Weighted clusters for the transverse-field Ising ferromagnet on a modulated square lattice, J = (−0.8, −0.4, −1), h = 2

Spins 1/2 with Pauli matrices X, Y, Z sit on an infinite square lattice with a periodic pattern of couplings. Its 2D cell has six sites (A1, A2, B, C1, C2, D), and B(−1,0) is B shifted by (−1,0) cells. Each cell's twelve bonds form three symmetry classes:
class 1, J₁ = −0.8: A1–B, A1–B(−1,0), A2–B, A2–B(1,0) (making one-dimensional strands)
class 2, J₂ = −0.4: A1–C1, A1–C1(−1,0), A2–C2, A2–C2(1,0) (making chains)
class 3, J₃ = −1: C1–D(0,−1), C1–D(−1,−1), C2–D, C2–D(−1,0) (making one-dimensional strands)
H = Σ J ZᵢZⱼ − h Σ Xᵢ counts each bond once, with h = 2. Bound the ground-state energy per site, e.

Bounds are rounded outwards (lower ones down, upper ones up). Unless stated otherwise, gaps and percentages come from the printed numbers.

Let z₁, z₂, z₃ be the means of ⟨ZZ⟩ over each class and x(A), x(B), x(C), x(D) those of ⟨X⟩ over each letter's sites. Then e = −(8/15)z₁ − (4/15)z₂ − (2/3)z₃ − (2/3)x(A) − (1/3)x(B) − (2/3)x(C) − (1/3)x(D). A site's X term anticommutes with its half of its bonds, of norm 1.2 at an A site, 1.6 at a B site, 1.4 at a C site and 2 at a D site. Their squares add, so e ≥ −(1/3)√(2² + 1.2²) − (1/6)√(2² + 1.6²) − (1/3)√(2² + 1.4²) − (1/6)√(2² + 2²) ≥ −2.4896.

Any state bounds e from above. These repeat a unit along the given cell vectors, perhaps with commuting or disjoint gates on top, so that interval arithmetic can evaluate them on the infinite lattice.
optimized unit | repeated by | e ≤
six unentangled spins | (1,0) (0,1) | −2.1596
six spins with 12 commuting gates exp(−iθSᶻSᶻ), one a bond, in local axes | (1,0) (0,1) | −2.1882
two 12-site clusters | (4,0) (1,1) | −2.1837
two 12-site clusters joined by five 4-site and one 2-site gate | (4,0) (1,1) | −2.1905

For Anderson's cluster bound, spread one cell's total couplings, −3.2 for z₁, −1.6 for z₂, −4 for z₃, −4 for x(A), −2 for x(B), −4 for x(C) and −2 for x(D), over the matching terms in a cluster, to make an operator W. Averaged over its symmetry copies, ⟨W⟩ = 6e in the ground state, so e ≥ λ/6 for its lowest eigenvalue λ. The weights can be tuned, and other terms added with weights that cancel over equivalent places, since neither changes that average. These are five of 36 clusters tried with tuned weights, each the best trade-off of bound and simplicity in its size range, except IV, picked as a weaker contrast:
I, C1 with its four neighbours and one further site: C1, A1, A1(1,0), B, D(0,−1), D(−1,−1)
II, a class-2 bond with its six neighbours: A1, C1, A1(1,0), B, C1(−1,0), D(−1,−1), B(−1,0), D(0,−1)
III, C1 with its four neighbours and six further sites: C1, A1, A1(1,0), B, D(0,−1), D(−1,−1), C2(0,−1), C1(1,0), C1(−1,0), B(1,0), B(−1,0)
IV, D with its four neighbours and six further sites: D, C2, C1(0,1), C2(1,0), C1(1,1), A2, A1(1,1), B, B(1,0), B(0,1), B(1,1)
V, C1 with its four neighbours and eight further sites: C1, A1, A1(1,0), B, D(0,−1), D(−1,−1), C2(0,−1), C1(1,0), C1(−1,0), B(1,0), B(−1,0), A2, A2(−1,0)

The table has certified lower bounds on e, with the number of free weights in brackets. The gap is from a row's best bound to the best trial state's energy, relative to that energy's magnitude, 2.1905.
cluster | sites | bonds by class | equal weights | tuned weights | added pair terms | added three-site terms | gap | seconds
I | 6 | 2+2+2 | −2.2891 | none free | none free | none free | 4.5% | 0.1
II | 8 | 3+3+3 | −2.2903 | −2.2524 (10) | −2.2483 (40) | −2.2482 (168) | 2.6% | 5
III | 11 | 4+4+6 | −2.2524 | −2.2319 (7) | −2.2286 (24) | not run | 1.7% | 3
IV | 11 | 4+4+4 | −2.2527 | none free | none free | none free | 2.8% | 0.3
V | 13 | 8+4+6 | −2.2534 | −2.2199 (10) | −2.2155 (40) | not run | 1.1% | 30
On V, tuned weights close 53% of the gap from −2.2534 and added pair terms 7.0%.

Number the sites of III from 1 to 11. Each row's terms share its weight evenly.
for | terms | equal weight | mean in a ground state of that W | tuned weight
z₁ | 2–4, 3–4 | −1.6 | 0.423 | −2
z₁ | 2–11, 3–10 | −1.6 | 0.380 | −1.2
z₂ | 1–2, 1–3 | −0.8 | 0.348 | −1.3
z₂ | 2–9, 3–8 | −0.8 | 0.285 | −0.3
z₃ | 1–5, 1–6 | −4/3 | 0.529 | −2.5
z₃ | 5–7, 6–7 | −4/3 | 0.491 | −0.8
z₃ | 5–8, 6–9 | −4/3 | 0.436 | −0.7
x(A) | 2, 3 | −4 | 0.835 | −4
x(B) | 4 | −2/3 | 0.787 | −1.5
x(B) | 10, 11 | −4/3 | 0.898 | −0.5
x(C) | 1 | −1 | 0.720 | −3
x(C) | 7 | −1 | 0.797 | −0.6
x(C) | 8, 9 | −2 | 0.869 | −0.4
x(D) | 5, 6 | −2 | 0.732 | −2
Equal weights let x(C) be 0.720 on site 1 but 0.869 on the equivalent site 8. Tuning gives these two terms the weights −3.0 and −0.20, and both means become 0.800 in a mixture of the tuned W's lowest states. With these rounded weights, interval Cholesky factorization proves W ≥ −13.3935, so e ≥ −2.2323. The table's −2.2319 comes from a separate certificate, with the weights tuned to seven decimals.

That optimum still tells apart operators that the lattice makes equivalent. Added terms equalize the sets (a), (b) and (c) in turn, each the best of up to four tried, using four of the 17 further free weights.
set | added terms | mean just before its turn | weight
(a) | Z₁Z₄ | 0.262 | −0.35
(a) | Z₈Z₁₀, Z₉Z₁₁ | 0.354 | 0.35
(b) | Y₁Y₅, Y₁Y₆ | −0.190 | −0.42
(b) | Y₅Y₇, Y₆Y₇ | −0.173 | 0.38
(b) | Y₅Y₈, Y₆Y₉ | −0.179 | 0.04
(c) | Y₁Y₄ | −0.037 | −0.14
(c) | Y₈Y₁₀, Y₉Y₁₁ | 0.003 | 0.14
The 14 earlier weights are now −2.09, −1.11, −1.16, −0.44, −3.4, −0.06, −0.54, −4, −1.85, −0.15, −3.79, 0, −0.21, −2. With this rounding, W ≥ −13.3735, so e ≥ −2.2290, a gain of 0.0033. With unrounded weights, the three steps bring 57%, 22% and 21% of the gain. The table's −2.2286 comes from a separate certificate, with all 24 free weights tuned to seven decimals.

The best lower bound is the table's entry for V with added pair terms, whose certificate isn't printed. So −2.2155 ≤ e ≤ −2.1905, which is 0.0309 to 0.0559 below the unentangled state's −2.1596. Quantum Monte Carlo on 1056 sites at temperature 1/10 gives an uncertified −2.1944 ± 0.0006, 84% of the way from the lower bound to the upper.
uncertified mean | optimum of cluster V | best trial state | difference × coefficient in e
z₁ | 0.3672 | 0.4209 | −0.0286
z₂ | 0.3192 | 0.3755 | −0.0150
z₃ | 0.4879 | 0.5445 | −0.0377
x(A) | 0.8531 | 0.8115 | 0.0277
x(B) | 0.8180 | 0.7658 | 0.0174
x(C) | 0.7904 | 0.7378 | 0.0351
x(D) | 0.7225 | 0.6444 | 0.0260
The last column adds up to 0.0249, which differs from cluster V's gap of 0.0250 owing to rounding.

Retuning cluster III, without added terms, at other values of h gives these bounds, beside some of its uncertified means:
h | e ≥ | x(A) | x(B) | x(C) | x(D)
0.5 | −1.5108 | 0.21 | 0.16 | 0.18 | 0.13
1 | −1.6449 | 0.42 | 0.35 | 0.36 | 0.27
1.5 | −1.8785 | 0.64 | 0.60 | 0.57 | 0.47
2.5 | −2.6669 | 0.93 | 0.93 | 0.90 | 0.87
3 | −3.1323 | 0.96 | 0.96 | 0.94 | 0.92
4 | −4.0951 | 0.98 | 0.98 | 0.97 | 0.96
Used as a trial state at another h, the original ground state has energy e + (−(1/3)x(A) − (1/6)x(B) − (1/3)x(C) − (1/6)x(D))(h − 2), which can't be below that row's bound. Since e ≤ −2.1905, h = 3 gives (1/3)x(A) + (1/6)x(B) + (1/3)x(C) + (1/6)x(D) ≤ (−3.1323 + 2.1905)/(−1) ≤ 0.942 and h = 1.5 gives (1/3)x(A) + (1/6)x(B) + (1/3)x(C) + (1/6)x(D) ≥ (−1.8785 + 2.1905)/0.5 ≥ 0.624.